24 + 3 unequal charges on the sphere S² with the Riesz repulsion 1/r²

27 classical particles lie on the unit sphere in ℝ³: 24 of kind A with charge q = 1 and 3 of kind B with charge q = 3. A pair at chord distance r has the energy qq′ times 1/r². Enclose the lowest total energy E₀.

Bounds are rounded outwards (lower ones down, upper ones up). Unless stated otherwise, gaps come from the printed bounds.

With t = x·y = 1 − r²/2, two unit charges have f(t) = 1/(2 − 2t). The zonal polynomials of S² are P₁ = t, P₂ = (3t² − 1)/2, P₃ = (5t³ − 3t)/2, P₄ = (35t⁴ − 30t² + 3)/8, … By the addition theorem, Σ_ij z_i z_j P_k(t_ij) ≥ 0 for any weights z.

First take z = q. Then any h = Σ c_k P_k ≤ f with c₁, c₂, … ≥ 0 gives E₀ ≥ [1089c₀ − 51h(1)]/2, as Σq = 33 and Σq² = 51. That is the Delsarte–Yudin problem for M = 363/17 ≈ 21.353 equal particles. If their low multipoles vanished, a particle's partners would have Σ t^j = M⟨t^j⟩ − 1, with the uniform average ⟨t^j⟩, that is −1, 6.1176, −1, 3.2706, −1, 2.0504, … The best h of degree m touches f at the nodes t of their Gauss or Radau rule, with weights w, and proves 25.5 Σ w f. The table skips some m, and uses the unrounded t and w.
m | t (w) | f(t) | lower bound
1 | −0.049 (20.35) | 0.4766 | 247
2 | −1 (5.05), 0.264 (15.31) | 0.2500, 0.6798 | 297.4
3 | −0.604 (10.02), 0.488 (10.33) | 0.3118, 0.9775 | 337.2
4 | −1 (2.19), −0.342 (10.18), 0.585 (7.98) | 0.2500, 0.3727, 1.206 | 356.1
5 | −0.797 (5.34), −0.094 (8.72), 0.648 (6.29) | 0.2782, 0.4570, 1.422 | 367.6
7 | −0.926 (2.15), −0.559 (5.61), 0.062 (7.14), 0.676 (5.45) | 0.2596, 0.3207, 0.5330, 1.545 | 371.8

A single h touches f at the same t for all pairs, whatever their charges. Instead give pairs of the kinds a and b their own h_ab = c_ab + Σ G_k[a, b] P_k ≤ f. If the matrices G_k are positive semidefinite, each multipole term T_k = ½ Σ_ij q_i q_j G_k[a_i, a_j] P_k(t_ij) is nonnegative, and E is a constant plus Σ_pairs qq′(f − h_ab) + Σ T_k. A certificate of degree 4, checked in interval arithmetic, is
h_AA = 0.8269 + 1.173 P₁ + 0.946 P₂ + 0.612 P₃ + 0.262 P₄
h_AB = 0.7939 + 1.014 P₁ + 0.732 P₂ + 0.394 P₃ + 0.132 P₄
h_BB = 0.7489 + 0.877 P₁ + 0.567 P₂ + 0.256 P₃ + 0.067 P₄
The G_k pass an exact positivity test, with determinants 0.00053, 0.00056, 0.0014, 0.00013. The constant is qq′c_ab for each pair, less ½q² Σ_k G_k[a, a] for each particle:
E₀ ≥ 276 × 0.8269 + 216 × 0.7939 + 27 × 0.7489 − 12 × 2.993 − 13.5 × 1.767 = 360.1566.

Semidefinite programs give the best certificates. The middle columns are the dual optimum's nearest shell with at least 0.05 partners, as t (partners), and are uncertified.
degree | A around A | A around B | B around B | lower bound | seconds
1 | −0.016 (23) | −0.079 (24) | −0.145 (2) | 247 | 0.06
2 | 0.309 (16.81) | 0.222 (19.63) | 0.125 (0.89) | 298.4 | 0.1
4 | 0.644 (9) | 0.521 (9.39) | 0.369 (1.08) | 360.6 | 0.1
6 | 0.751 (5.53) | 0.591 (8.36) | 0.357 (0.26) | 381.57 | 0.2
9 | 0.771 (4.64) | 0.648 (6.72) | −0.059 (0.29) | 386.28 | 0.2
15 | 0.772 (4.57) | 0.648 (6.71) | −0.04 (0.26) | 386.410 | 0.6
24 | 0.772 (4.56) | 0.648 (6.7) | −0.04 (0.26) | 386.414 | 0.99

The best of 800 numerical descents (point group C1) has its nearest pairs in these ranges (up to four in a row).
pairs | t (partners) | energy of all such pairs
A around A | 0.81 to 0.64 (4.5), 0.54 to 0.17 (5.75), 0.09 to −1 (12.75) | 223.9121
A around B | 0.69 to 0.57 (7), 0.23 to 0.05 (6.67), −0.03 (0.67), −0.18 to −0.22 (1) | 153.4222
B around B | −0.04 (0.67), −0.55 to −0.59 (1.33) | 10.0480
So 386.414 ≤ E₀ ≤ 387.383. Relative to the upper bound, the gap is 4.0% with a single h of degree 7, and with matrices 36% at degree 1, 23% at 2, 6.9% at 4, 1.5% at 6, 0.28% at 9, 0.25% at 15 and 0.25% at 24.

From unrounded values, the last gap comes from f − h on AA pairs (33%), T₉ (16%), f − h on AB pairs (11%), T₈ (7%) and other terms, each no larger (33% in all). In the degree-24 certificate, the top eigenvectors of G₁, G₂, …, times the charges, weight a B 2.37, 2.05, 1.69, 1.28, 0.8, 0.26, −0.39, −1.29 times as much as an A, against the charge ratio 3.